Cutting an 11-site piece of the triangular lattice into fragments: lower bounds in the attractive Hubbard model

The sites, with one orbital each, lie on a triangular grid:

   1               2
 3   4   5   6   7
       8       9
        10  11

The 14 nearest-neighbour bonds are 3–4–5–6–7, 10–11, 1–3, 1–4, 2–7, 4–8, 5–8, 6–9, 7–9, 8–10 and 9–11. The Hamiltonian is H = −t Σ hᵢⱼ + U Σ nᵢ↑nᵢ↓, where hᵢⱼ = Σσ (c†ᵢσ cⱼσ + h.c.) hops along a bond. Here t = 1 and U = −6, so energies are in units of t.

We bound E₀, the lowest energy of this finite lattice model with six electrons, using interacting pieces of at most six sites.

Bounds are rounded outwards (lower ones down, upper ones up, after a tiny safety margin that can shift even round values). Gaps and percentages come from the printed numbers.

From above, the best determinant found gives −21.328 and a Lanczos vector of spin 0 over 27,225 determinants gives E₀ ≤ −22.868, with a hopping energy of −8.95. For a lower bound, put xᵢ = nᵢ − 1 and qᵢ = xᵢ²/2. Since Σxᵢ = −5, the on-site terms equal −6Σqᵢ + 15, and any multiple μ(Σxᵢ + 5) can be subtracted. If H is cut into pieces, E₀ is at least the sum of their lowest eigenvalues, each taken over all electron numbers N and spins S (Anderson's bound).

Start with the bonds. Each term is shared equally among those of the 14 pieces that contain it. Here μ = −1.2, which leaves a constant of 21. Like pieces share a row.

piece | how many | N, S | energy ≥
−h₁₃ − 3(q₁ + q₃) + 0.6(x₁ + x₃) | 2 | 0, 0 | −4.201
−h₁₄ − 3q₁ − 1.5q₄ + 0.6x₁ + 0.3x₄ | 2 | 2, 0 | −3.475
−h₂₇ − 6q₂ − 2q₇ + 1.2x₂ + 0.4x₇ | 1 | 0, 0 | −5.601
−h₄₅ − 1.5q₄ − 2q₅ + 0.3x₄ + 0.4x₅ | 2 | 2, 0 | −3.064
−h₅₆ − 2(q₅ + q₆) + 0.4(x₅ + x₆) | 5 | 2, 0 | −3.237
−h₈,₁₀ − 2q₈ − 3q₁₀ + 0.4x₈ + 0.6x₁₀ | 2 | 2, 0 | −3.636

So E₀ ≥ 21 − 2×4.201 − 2×3.475 − 5.601 − 2×3.064 − 5×3.237 − 2×3.636 = −29.538. The pieces' ground states disagree: ⟨q₇⟩ is 0.362 in {6, 7} but 0.500 in {2, 7} (the symmetry-averaged trial state has 0.423). Moving a little of a term to the piece where it contributes the higher energy raises the sum.

The next table tunes the shares, then adds a free-electron piece that spans the whole graph (its minimum is −Σ|one-electron levels|), and then lets overlapping pieces trade terms Sᵢ·Sⱼ, xᵢxⱼ and longer hops that cancel in the sum. Each entry has its own tuned μ. A piece that lies inside a larger one is dropped.

pieces | how many | sites in each | equal | tuned | free piece | trades | gap/hopping energy | seconds
bonds | 14 | 2 | −29.292 | −27.595 | −27.008 | −27.008 | 46% | 1.2
stars (a site and its neighbours) | 8 | 3–5 | −25.383 | −23.803 | −23.803 | −23.626 | 8.5% | 3.0
connected triples | 19 | 3 | −27.553 | −25.495 | −25.421 | −24.691 | 20% | 4.2
connected sets of four | 26 | 4 | −26.137 | −23.978 | −23.978 | −23.776 | 10% | 17
bonds with all their neighbours | 10 | 4–6 | −24.751 | −23.233 | −23.233 | −23.153 | 3.2% | 28

For the bonds with all their neighbours, the three steps remove 81%, 0% and 4% of the equal shares' gap.

Here is a whole certificate on the bonds with all their neighbours, with the shares from the column “tuned” rounded. Here μ = −0.47, which leaves a constant of 17.35. A piece's slack is its mean in the trial state less its bound.

piece | copies | N, S | energy ≥ | slack
−0.46(h₁₃ + h₁₄ + h₃₄) − 0.43h₄₅ − 0.27h₄₈ − 0.15h₅₆ − 0.14h₅₈ − 2.74(q₁ + q₃) − 2.77q₄ − 1.83q₅ + 0.03q₆ − 0.25q₈ + 0.22(x₁ + x₃) + 0.2x₄ + 0.08x₅ + 0.03x₆ + 0.01x₈ | 1 | 4, 0 | −6.390 | 0.039
−0.54(h₁₃ + h₁₄ + h₃₄) − 0.34h₄₅ − 0.51h₄₈ − 0.17h₅₈ − 0.18h₈,₁₀ − 3.26(q₁ + q₃) − 3.3q₄ − 0.39q₅ − 2.12q₈ + 0.05q₁₀ + 0.25(x₁ + x₃) + 0.23x₄ + 0.02x₅ + 0.09x₈ + 0.05x₁₀ | 1 | 4, 0 | −7.603 | 0.031
−0.61h₂₇ − 0.18h₅₆ − 0.39h₆₇ − 0.14h₆₉ − 0.22h₇₉ − 3.57q₂ + 0.02q₅ − 1.69q₆ − 2.55q₇ − 0.32q₉ + 0.27x₂ + 0.03x₅ + 0.09x₆ + 0.21x₇ | 1 | 2, 0 | −4.956 | 0.034
−0.39h₂₇ − 0.12h₆₇ − 0.06h₆₉ − 0.21h₇₉ − 0.09h₉,₁₁ − 2.43q₂ − 0.12q₆ − 1.48q₇ − 0.84q₉ − 0.04q₁₁ + 0.2x₂ + 0.14x₇ + 0.05x₉ + 0.01x₁₁ | 1 | 4, 0 | −2.998 | 0.020
−0.23h₄₅ + 0.05h₄₈ − 0.62h₅₆ − 0.32(h₅₈ + h₆₉) − 0.39h₆₇ − 0.01h₇₉ + 0.02q₄ − 3.41q₅ − 3.5q₆ − 0.68q₇ − 0.05q₈ − 0.22q₉ + 0.03x₄ + 0.29(x₅ + x₆) + 0.07(x₇ + x₈) + 0.05x₉ | 1 | 6, 0 | −4.949 | 0.089
−0.01(q₅ + q₈) | 1 | tie, 0 to 4 electrons | −0.011 | 0.002
−0.27h₄₈ − 0.37h₅₈ − 0.82h₈,₁₀ − 0.52h₁₀,₁₁ + 0.05q₄ − 0.39q₅ − 3.57q₈ − 5.91q₁₀ − 0.4q₁₁ + 0.01x₄ + 0.04x₅ + 0.3x₈ + 0.29x₁₀ + 0.13x₁₁ | 1 | 4, 0 | −6.156 | 0.080
−0.05h₅₆ − 0.06(h₆₇ + h₇₉ + h₉,₁₁) − 0.1h₆₉ + 0.01q₅ − 0.53q₆ − 0.28q₇ − 0.54q₉ − 0.09q₁₁ + 0.01(x₅ + x₁₁) + 0.03(x₆ + x₉) | 1 | 2, 0 | −0.880 | 0.012
−0.04h₆₇ − 0.38h₆₉ − 0.5h₇₉ − 0.85h₉,₁₁ − 0.48h₁₀,₁₁ − 0.19q₆ − 1.01q₇ − 4.08q₉ − 0.13q₁₀ − 5.46q₁₁ + 0.03x₆ + 0.05x₇ + 0.34x₉ + 0.13x₁₀ + 0.32x₁₁ | 1 | 2, 0 | −6.664 | 0.089
−0.01(q₁₀ + q₁₁) | 1 | tie, 0 to 4 electrons | −0.011 | 0.002

So E₀ ≥ 17.35 − 6.390 − 7.603 − 4.956 − 2.998 − 4.949 − 0.011 − 6.156 − 0.880 − 6.664 − 0.011 = −23.268. The slacks add up to 0.398, which is this certificate's gap up to rounding, and 22% of that lies in the piece on {4, 5, 6, 7, 8, 9}. The best entry in the table of all the cuts gives −23.153 ≤ E₀ ≤ −22.868.